Temple and Schur bounds for Mn₅ as a 5-site fragment of the square lattice

Sites 1, 2, 3, 5 are Mn³⁺ (s = 2); site 4 is Mn⁴⁺ (s = 3/2). H = Σ J Sᵢ·Sⱼ over 5 bonds (model values, cm⁻¹):
J = 45 on 4–5
J = 40 on 1–4
J = 12 on 1–2, 2–5
J = 10 on 2–3
Bound E(S), the lowest energy of total spin S, and find the ground state's spin.

Bounds are rounded outwards (lower ones down, upper ones up), and the squared elements w and the terms of Schur's sum are rounded up. Errors and differences come from the printed numbers.

With S(…) summing spins, H is H₀ = 40 S(1,5)·S₄ + 12 S(1,3,4,5)·S₂ plus V = −2 S₂·S₃ − 12 S₂·S₄ + 5 S₄·S₅. If S(1,5), S(1,4,5) and S(1,3,4,5) have spins a, b and c, H₀ has Kambe's levels ε = −20 a(a+1) + 20 b(b+1) − 6 c(c+1) + 6 S(S+1) − 111. Piece by piece,
  −2 S₂·S₃ ≥ −2×2×2 = −8
  −12 S₂·S₄ ≥ −12×2×(3/2) = −36
  5 S₄·S₅ ≥ −5×(3/2)×(2 + 1) = −22.5
So V ≥ −8 − 36 − 22.5 = −66.5.

By Weyl, a sector's nth level is at least its nth ε − 66.5; ρ is this bound for n = 2. Its first Kambe state has ⟨H⟩ = η ≥ E, where each bond of V adds J × projection factors × the dot product of the groups it joins. V's squared elements w to other states follow from 6j symbols, and only nonzero ones are listed. Temple gives E ≥ η − Σw/(ρ − η) if η < ρ. The Schur complement gives E ≥ L if L < ρ and Σ w/(ε − 66.5 − L) ≤ η − L.

S = 5/2, 60 multiplets: (a, b, c) = (4, 5/2, 9/2) at ε = −432, (4, 5/2, 7/2) at −378, (4, 5/2, 5/2) at −336, (3, 3/2, 7/2) at −318, …
  η = −432 − 2×(4/9)×(−11) − 12×(−5/21)×(−11) + 5×(1/2)×(−15/2), between −472.401 and −472.4, and ρ = −444.5.
  To (4, 5/2, 7/2) at −378: w = (−7×2 − 3×12)²×125/3969 < 78.74
  To (4, 7/2, 9/2) at −292: w = 12²×440/441 < 143.7
  To (3, 5/2, 9/2) at −272: w = 5²×135/112 < 30.14
  To (4, 7/2, 7/2) at −238: w = 12²×25/1764 < 2.041
  Temple: E ≥ −472.401 − 254.621/27.9 ≥ −481.53.
  Schur: L = −476.33 works, as 78.74/31.83 + 143.7/117.83 + 30.14/137.83 + 2.041/171.83 ≤ 2.474 + 1.22 + 0.219 + 0.012 = 3.925 ≤ 3.929.

S = 3/2, 50 multiplets: (a, b, c) = (4, 5/2, 7/2) at ε = −408, (4, 5/2, 5/2) at −366, (3, 3/2, 7/2) at −348, (4, 5/2, 3/2) at −336, …
  η = −408 − 2×(26/63)×(−9) − 12×(−37/147)×(−9) + 5×(1/2)×(−15/2), between −446.506 and −446.505, and ρ = −432.5.
  To (4, 5/2, 5/2) at −366: w = (−7×2 − 3×12)²×108/2401 < 112.5
  To (4, 7/2, 7/2) at −268: w = 12²×4500/2401 < 269.9
  To (3, 5/2, 7/2) at −248: w = 5²×135/112 < 30.14
  To (4, 7/2, 5/2) at −226: w = 12²×135/4802 < 4.049
  Temple: E ≥ −446.506 − 416.589/14.005 ≥ −476.26, worse than Weyl's −474.5.
  Schur: L = −454.19 works, as 112.5/21.69 + 269.9/119.69 + 30.14/139.69 + 4.049/161.69 ≤ 5.187 + 2.255 + 0.216 + 0.026 = 7.684 ≤ 7.684.

S = 7/2, 58 multiplets: (a, b, c) = (4, 5/2, 9/2) at ε = −390, (4, 5/2, 7/2) at −336, (4, 7/2, 11/2) at −316, (4, 5/2, 5/2) at −294, …
  η = −390 − 2×(4/9)×(−15/2) − 12×(−5/21)×(−15/2) + 5×(1/2)×(−15/2) = −35575/84, between −423.512 and −423.511, and ρ = −402.5.
  To (4, 5/2, 7/2) at −336: w = (−7×2 − 3×12)²×55/882 < 155.9
  To (4, 7/2, 11/2) at −316: w = 12²×27/11 < 353.5
  To (4, 7/2, 9/2) at −250: w = 12²×250/539 < 66.8
  To (3, 5/2, 9/2) at −230: w = 5²×135/112 < 30.14
  To (4, 7/2, 7/2) at −196: w = 12²×11/392 < 4.041
  Temple: E ≥ −423.512 − 610.381/21.011 ≥ −452.57.
  Schur: L = −435.67 works, as 155.9/33.17 + 353.5/53.17 + 66.8/119.17 + 30.14/139.17 + 4.041/173.17 ≤ 4.701 + 6.649 + 0.561 + 0.217 + 0.024 = 12.152 ≤ 12.158.

S = 1/2, 28 multiplets: (a, b, c) = (4, 5/2, 5/2) at ε = −384, (4, 5/2, 3/2) at −354, (3, 3/2, 5/2) at −324, (3, 3/2, 3/2) at −294, …
  η = −384 − 2×(12/35)×(−7) − 12×(−69/245)×(−7) + 5×(1/2)×(−15/2) = −11805/28, between −421.608 and −421.607, and ρ = −420.5.
  To (4, 5/2, 3/2) at −354: w = (−7×2 − 3×12)²×36/1225 < 73.47
  To (4, 7/2, 5/2) at −244: w = 12²×648/245 < 380.9
  To (3, 5/2, 5/2) at −224: w = 5²×135/112 < 30.14
  To (4, 7/2, 3/2) at −214: w = 12²×9/490 < 2.645
  Temple: E ≥ −421.608 − 487.155/1.107 ≥ −861.68, worse than Weyl's −450.5.
  Schur: L = −431.61 works, as 73.47/11.11 + 380.9/121.11 + 30.14/141.11 + 2.645/151.11 ≤ 6.613 + 3.146 + 0.214 + 0.018 = 9.991 ≤ 10.002.

Diagonalization certifies −474.40643 ≤ E(5/2) ≤ −474.40642. Errors from that upper end, relative to η − E ≈ −472.4 + 474.40642 = 2.00642, with Schur and Ritz keeping the lowest Kambe states exactly:
  Weyl: ≥ −498.5 (1201%)
  Temple: ≥ −481.53 (355%)
  1 state: ≥ −476.33 (95.9%), ≤ −472.4 (100%)
  2 states: ≥ −474.80 (20%), ≤ −473.65 (38%)
  3 states: ≥ −474.77 (18%), ≤ −473.70 (35%)
  5 states: ≥ −474.77 (18%), ≤ −473.70 (35%)
  9 states: ≥ −474.421 (0.73%), ≤ −474.366 (2.0%)
  16 states: ≥ −474.40718 (0.038%), ≤ −474.4041 (0.12%)
Second-order perturbation theory, −472.4 − 78.74/54 − 143.7/140 − 30.14/160 − 2.041/194 ≈ −475.08, is too low by 34% of η − E.

For other spins Weyl gives E(9/2) ≥ −402.5 from (4, 5/2, 9/2), E(11/2) ≥ −336.5 from (4, 5/2, 9/2), E(13/2) ≥ −258.5 from (4, 5/2, 9/2), and no less for the rest. So S = 5/2 is lowest, by between −454.19 + 474.40642 = 20.21642 and −446.505 + 474.40643 = 27.90143 cm⁻¹.